Jaynes–Cummings–Hubbard model on the simple orthorhombic lattice at filling 1

Each site of the infinite simple orthorhombic lattice holds any number of photons a, and one two-level atom with lowering operator σ, so that n = a†a + σ†σ counts excitations. A site has 2 a-axis bonds, 2 b-axis bonds and 2 c-axis bonds.
H = −Σ_a-axis K_ij − ½ Σ_b-axis K_ij − ¼ Σ_c-axis K_ij + Σ u_i, with K_ij = a_i†a_j + h.c. and u = −20σ†σ − 20(a†σ + σ†a).
Bound e, the lowest energy per site at mean density ⟨n⟩ = 1.

Bounds and percentage ranges are rounded outwards (lower ends down, upper ends up), and the tail's coefficients down. Gaps and other percentages come from the printed numbers.

Anderson's bound writes H as a sum of overlapping cluster Hamiltonians h, each at least its lowest level. A chemical potential handles the density: replacing u by v = u + 12.1n shifts e by 12.1. Each h conserves N = Σ n, so small N can be diagonalized (levels at or near the minimum are rounded down, to certified floors). For the tail of large N, h is bounded by a sum of one-site floors, since ±K_ij ≤ n_i + n_j, and a tangent to the lower polariton, −10 − √(100 + 400n), gives u ≥ −6889/252 − (400/63)n.
An a-axis bond has h = −K₁₂ + (2/7)(v₁ + v₂). On |σ, σ⟩, |a, σ⟩, |a, a⟩, |aσ, 0⟩, |a², 0⟩ (symmetrized) it is [−158/35, −(40/7)√2, 0, 0, 0; −(40/7)√2, 1.2, −(40/7)√2, −1, 0; 0, −(40/7)√2, 242/35, 0, −2; 0, −1, 0, 1.2, −(40/7)√2; 0, 0, −2, −(40/7)√2, 242/35]. For N = 0…6 the lowest levels are 0, −6.081, −11.6768, −11.653, −11.3, −10.714, −9.957. For whole n the floor is 0.64308n − 7.8107 ≥ 0.6n − 7.8107 on each end, so h ≥ 0.6N − 15.6214, which is at least −11.4214 from N = 7 on.
A b-axis bond has 1/2 times the h of an a-axis bond.
A c-axis bond has 1/4 times the h of an a-axis bond.
So e ≥ −12.1 − 11.6768 − 5.8384 − 2.9192 ≥ −32.535.

Trial states bound e from above. The best Gutzwiller product of one-site states that was found has n = 1. On-site energy −32.3607 and hopping 0 give e ≤ −32.360. Products of clusters of 2 sites, holding 1/2 of the a-axis bonds, give −32.374. Those of 4 sites, holding 3/4 of the a-axis bonds, give −32.381. A pair gas starts from n = 1 everywhere, each site in its lowest state, with energy −32.361. Exciting a bond to the normalized first-order correction to its two sites costs Δ = 24.78, with matrix element τ = 0.8378, 0.4189 and 0.2094 on a-axis, b-axis and c-axis bonds. Let ψ be the square root of a distribution that excites disjoint bonds with weight y² each, y = 0.034, 0.017 and 0.0084. As ψ ≥ 0 and no off-diagonal element of H is positive, other hops can be dropped, and a bond that is excited with probability w adds at most w(Δ − 2τ/y). The monomer–dimer recursion gives w ≥ 0.001150, 0.0002873 and 0.00007013. With 1, 1 and 1 bonds per site that adds at most −0.036, so e ≤ −32.397.

In the table, a cluster's bonds first have equal weights within a class, each with its share of its ends. Then each u, n and bond gets its own weight. The chemical potential is optimized for every entry. Sectors up to the listed N are certified one by one, on symmetric states, which hold the lowest level by Perron–Frobenius. An asterisk means that the tail's floor is reached, so a higher N could do better. Gaps from the reweighted bounds to −32.397 are relative to T = 0.0743, the size of the retained hopping energy in the pair gas.
clusters | sites | N ≤ | states in the largest sector | e ≥ (equal) | e ≥ (reweighted) | gap | seconds
bonds | 2, 2, 2 | 18 | 37 | −32.535 | −32.535 | 186% | 0.2
pairs of adjacent bonds of one class | 3, 3, 3 | 14 | 407 | −32.479 | −32.460* | 85% | 2
4-rings | 4, 4, 4 | 14 | 1869 | −32.467 | −32.452 | 74% | 2

Once averaged over the lattice's symmetries, a state has the same ⟨n⟩, ⟨u⟩ and ⟨K⟩ throughout each class, and reweighting exploits that. The optimum of the equally weighted 4-rings has these uncertified averages (leaving out a cluster whose bonds' best weights are nearly 0, where any missing share lies):
part | averages | its best share of the class's u or K
α: 4 sites of degree 2 | ⟨n⟩ = 1.00, ⟨u⟩ = −32.260 | 0.67
2 a-axis bonds α–α | ⟨K⟩ = 0.14 | 0.67
2 b-axis bonds α–α | ⟨K⟩ = 0.07 | 1.00
β: 4 sites of degree 2 | ⟨n⟩ = 1.00, ⟨u⟩ = −32.240 | 0.33
2 a-axis bonds β–β | ⟨K⟩ = 0.16 | 0.33
2 c-axis bonds β–β | ⟨K⟩ = 0.05 | 0.99
After reweighting, ⟨u⟩ = −32.265 on sites, ⟨K⟩ = 0.12 on a-axis bonds, ⟨K⟩ = 0.09 on b-axis bonds and ⟨K⟩ = 0.09 on c-axis bonds. Leaving the weights of n, of u or of the bonds unoptimized gives −32.456, −32.464 or −32.467. With all weights free, also making equivalent sites agree on every P(n) up to n = 4 adds nothing visible. Thus −32.452 ≤ e ≤ −32.397, and the Gutzwiller bound is too high by 49% to 124% of T.

With the hopping scaled by s, using reweighted 4-rings (the Gutzwiller bound stays at −32.36):
s | e ≥
1/4 | −32.367
1/2 | −32.383
3/4 | −32.412
5/4 | −32.505
3/2 | −32.572
2 | −32.752
As e is concave in s, the true hopping energy at s = 1 is at least (−32.572 + 32.397)/0.5 = −0.35 and at most (−32.397 + 32.367)/0.75 = −0.04.